Five particles with a power-law potential: the lowest level of each permutation symmetry

Five particles of equal mass move in the three-dimensional continuum at zero total momentum, with H = Σpᵢ²/2m + Σv(rᵢⱼ) over 10 pairs and v(r) = r⁴. Units are ħ = m = 1. Functions of their positions are sorted by Young diagrams, from the symmetric [5] to the antisymmetric [1,1,1,1,1]. Bound the bottom E of the spectrum for each diagram. Which orderings follow?

Bounds and ranges are rounded outwards (lower ends down, upper ends up); error margins can move even an exact value by one in its last digit. Gaps come from the printed numbers.

Pairs. At zero total momentum H is the sum over pairs of ap² + v with a = 2/5 (Hall–Post), so an even pair is above that operator's lowest even level, and an odd pair above its lowest odd one. These are at least 2.062 and 3.859. On average, even pairs outnumber odd ones by the diagram's content, Σ(column − row).
Stars. H is also half the sum, over each choice of a central particle, of the others moving independently around it in ap² + v with a = 1/4 (Lévy-Leblond). They must fill its levels as if each column of the diagram were one kind of fermion. Let Fₙ be the sum of the lowest n states; labels such as 1p count the levels within a partial wave. A column of length n then contributes [(5 − n)Fₙ + nFₙ₋₁]/2. The lowest states are at or above 1.507 (1s) and 2.820 (1p ×3).
diagram | content | even, odd pairs | pairs: E ≥
[5] | 10 | 10, 0 | 20.62
[4,1] | 5 | 7.5, 2.5 | 25.11
[3,2] | 2 | 6, 4 | 27.80
[3,1,1] | 0 | 5, 5 | 29.60
[2,2,1] | −2 | 4, 6 | 31.40
[2,1,1,1] | −5 | 2.5, 7.5 | 34.09
[1,1,1,1,1] | −10 | 0, 10 | 38.59
Stars beat pairs for none of these; for [1,1,1,1,1] they give 2.5 F₄ ≥ 24.91.

Upper bounds come from one determinant for each column, a product that has exactly that symmetry because the columns fill nested sets of oscillator orbitals, the lowest being exp(−r²/2s), filled in the order x, y, z, xx, xy, xz, yy, …. With Q quanta, their internal kinetic energy is (Q + 6)/2s, and their potential energy is a sum of Talmi integrals Iₖ, the means of v in the densities r²ᵏ exp(−r²/2s). As v is convex in r², any tangent α + λr² lies below it, and that solvable problem bounds E from the same side (envelope theory). The gap to the best lower bound is relative to the trial state's kinetic energy.
diagram | Q | ⟨V⟩ | s | E ≤ | envelope: E ≥ | gap
[5] | 0 | 10I₀ | 0.215 | 20.89 | 17.61 | 1.9%
[4,1] | 1 | (15/2)I₀ + (5/2)I₁ | 0.206 | 25.48 | 21.63 | 2.2%
[3,2] | 2 | (23/4)I₀ + (7/2)I₁ + (3/4)I₂ | 0.198 | 30.24 | 25.85 | 12%
[3,1,1] | 2 | 5I₀ + 5I₁ | 0.2 | 30.01 | 25.85 | 2.1%
[2,2,1] | 3 | (7/2)I₀ + (11/2)I₁ + I₂ | 0.194 | 34.79 | 30.24 | 15%
[2,1,1,1] | 3 | (5/2)I₀ + (15/2)I₁ | 0.196 | 34.49 | 30.24 | 1.7%
[1,1,1,1,1] | 5 | (81/8)I₁ − (11/4)I₂ + (21/8)I₃ | 0.184 | 44.83 | 39.52 | 18%

What follows. The bounds order 19 of the 21 pairs of diagrams, through chains of these steps: [5] is below [4,1]; [4,1] is below [3,2] and [3,1,1]; [3,2] and [3,1,1] are below [2,2,1] and [2,1,1,1]; [2,2,1] and [2,1,1,1] are below [1,1,1,1,1]. The step from [5] to [4,1] costs between 4.22 and 4.86.